A local average in the three-state Potts ferromagnet in a field on the square lattice

The infinite square lattice has a site at each integer (x,y). Bonds join sites that differ by (1,0) or (0,1). Each site has a colour a, b or c. δᵢⱼ is 1 for equal colours, uᵢ is 1 for colour a, and both are otherwise 0. The Boltzmann weight has a factor (4/3)^δᵢⱼ for each bond and 2^uᵢ for each site. Bound ⟨uᵢ⟩ on site (0,0), averaged over the lattice's symmetries, in any periodic Gibbs state.

Bounds are rounded outwards (lower ones down, upper ones up), and the gaps between them come from the printed numbers.

Averaging over lattice symmetries and exchanging b and c keeps a state Gibbs. In a Gibbs state any finite set of free sites has Boltzmann probabilities given its boundary (the Dobrushin–Lanford–Ruelle equations), but the boundary's distribution is unknown. So any quantity's average lies between its least and greatest conditional mean, and terms that average to zero by symmetry may be added to it first. The tables give these conditional means, with one boundary state for each distinct row of means, and in each ⟨X⟩ is the wanted average.

Let site 0 = (0,0) be free, with the boundary 1 = (1,0), 2 = (−1,0), 3 = (0,1), 4 = (0,−1). Take X = u₀ and Y = (u₁ + u₂ + u₃ + u₄)/4. By symmetry ⟨X⟩ = ⟨Y⟩.
boundary | odds a:b:c | X | Y | X + (10/13)(X − Y) | X + (15/23)(X − Y)
aaaa | 512:81:81 | 256/337 | 1 | 0.575 | 0.603
aaab | 128:36:27 | 128/191 | 3/4 | 0.609 | 0.6181
aabb | 32:16:9 | 32/57 | 1/2 | 0.609 | 0.601
aabc | 8:3:3 | 4/7 | 1/2 | 0.626 | 0.618
abbb | 72:64:27 | 72/163 | 1/4 | 0.589 | 0.567
abbc | 6:4:3 | 6/13 | 1/4 | 0.624 | 0.599
bbbb | 162:256:81 | 162/499 | 0 | 3726/6487 | 0.536
bbbc | 27:32:18 | 27/77 | 0 | 0.620 | 0.579
bbcc | 9:8:8 | 9/25 | 0 | 0.637 | 0.595
X + (10/13)(X − Y) is least at bbbb, so ⟨X⟩ ≥ 3726/6487. X + (15/23)(X − Y) is greatest at aaab, so ⟨X⟩ ≤ 0.6181.

Let sites 0 = (0,0) and 1 = (0,1) be free, with the boundary 2 = (1,0), 3 = (−1,0), 4 = (0,−1), 5 = (1,1), 6 = (−1,1), 7 = (0,2). Take X = (u₀ + u₁)/2 and Y = (u₂ + u₃ + u₄ + u₅ + u₆ + u₇)/6. By symmetry ⟨X⟩ = ⟨Y⟩.
boundary | X | Y | X + (49/86)(X − Y) | X + (16/31)(X − Y)
aaaaaa | 0.736 | 1 | 0.586 | 0.600
aaaaab | 0.685 | 5/6 | 0.600 | 0.608
aaaabb | 0.624 | 2/3 | 0.600 | 0.602
aaaabc | 0.6295 | 2/3 | 0.608 | 0.610
aaabbb | 0.559 | 1/2 | 0.593 | 0.589
aaabbc | 0.5696 | 1/2 | 0.609 | 0.606
aabaab | 0.632 | 2/3 | 0.612 | 0.614
aabaac | 0.63225 | 2/3 | 0.613 | 0.614
aababb | 419/736 | 1/2 | 0.609 | 0.605
aababc | 415/721 | 1/2 | 0.619 | 0.614603
aabacc | 0.5707 | 1/2 | 0.611 | 0.607
aabbbb | 0.503 | 1/3 | 0.600 | 0.591
aabbbc | 281/546 | 1/3 | 0.618 | 0.608
aabbcc | 0.515 | 1/3 | 0.619 | 0.609
aabccc | 0.505 | 1/3 | 0.603 | 0.594
abbabb | 0.506 | 1/3 | 0.604 | 0.595
abbabc | 339/661 | 1/3 | 0.615 | 0.606
abbacc | 0.5087 | 1/3 | 0.609 | 0.599
abbbbb | 0.439 | 1/6 | 0.594 | 0.580
abbbbc | 0.451 | 1/6 | 0.613 | 0.598
abbbcc | 0.453 | 1/6 | 0.616 | 0.601
abbccc | 0.444 | 1/6 | 0.602 | 0.587
abcabc | 14/27 | 1/3 | 0.624 | 0.614
abcbbb | 0.447 | 1/6 | 0.607 | 0.592
abcbbc | 141/308 | 1/6 | 0.624 | 0.608
bbbbbb | 0.37288 | 0 | 0.5853 | 0.565
bbbbbc | 27/70 | 0 | 0.605 | 0.585
bbbbcc | 0.3883 | 0 | 0.610 | 0.589
bbbccc | 0.380 | 0 | 0.597 | 0.576
bbcbbc | 27/68 | 0 | 0.623 | 0.602
bbcbcc | 39/98 | 0 | 0.625 | 0.603
X + (49/86)(X − Y) is least at bbbbbb, so ⟨X⟩ ≥ 0.5853. X + (16/31)(X − Y) is greatest at aababc, so ⟨X⟩ ≤ 0.6147.

Using every such identity gives a linear program for the boundary states' probabilities. Each row below adds one set of free sites, which replaces any that it contains. Gaps are relative to |⟨uᵢ⟩ − 1/3|, the distance from random states, which is 0.274 at the last row's midpoint.
region added | unknowns | ⟨uᵢ⟩ ≥ | ⟨uᵢ⟩ ≤ | gap | time
each single site | 13 | 0.574 | 0.619 | 16% | <0.01 s
(0,0), (0,1) | 116 | 0.6041 | 0.6098 | 2.1% | 0.02 s
(0,0), (1,0), (0,1) | 574 | 0.6066 | 0.6085 | 0.69% | 0.6 s
(0,0), (0,1), (0,2) | 1,482 | 0.6071 | 0.6083 | 0.44% | 8 s
(0,0), (1,0), (0,1), (1,1) | 1,371 | 0.6071 | 0.6082 | 0.40% | 6 s

In row 2, the range is [0.3728, 0.7361] from one region and its own symmetries alone, [0.5854, 0.6146] with identities between single sites and [0.6041, 0.6104] with those between pairs. Using translations as the only lattice symmetry gives [0.5980, 0.6112]. The largest shifts, in total variation, that each neighbour alone can cause in a site's distribution sum to as much as 4×0.1204 ≈ 0.482, so Dobrushin's criterion proves the Gibbs state unique. With the weight (4/3)^(δᵢⱼ) changed to w^(δᵢⱼ), row 2 gives [0.5269, 0.5271] at w = 11/10, [0.5577, 0.5588] at w = 6/5, [0.7275, 0.7714] at w = 5/3 and [0.8923, 0.9619] at w = 5/2.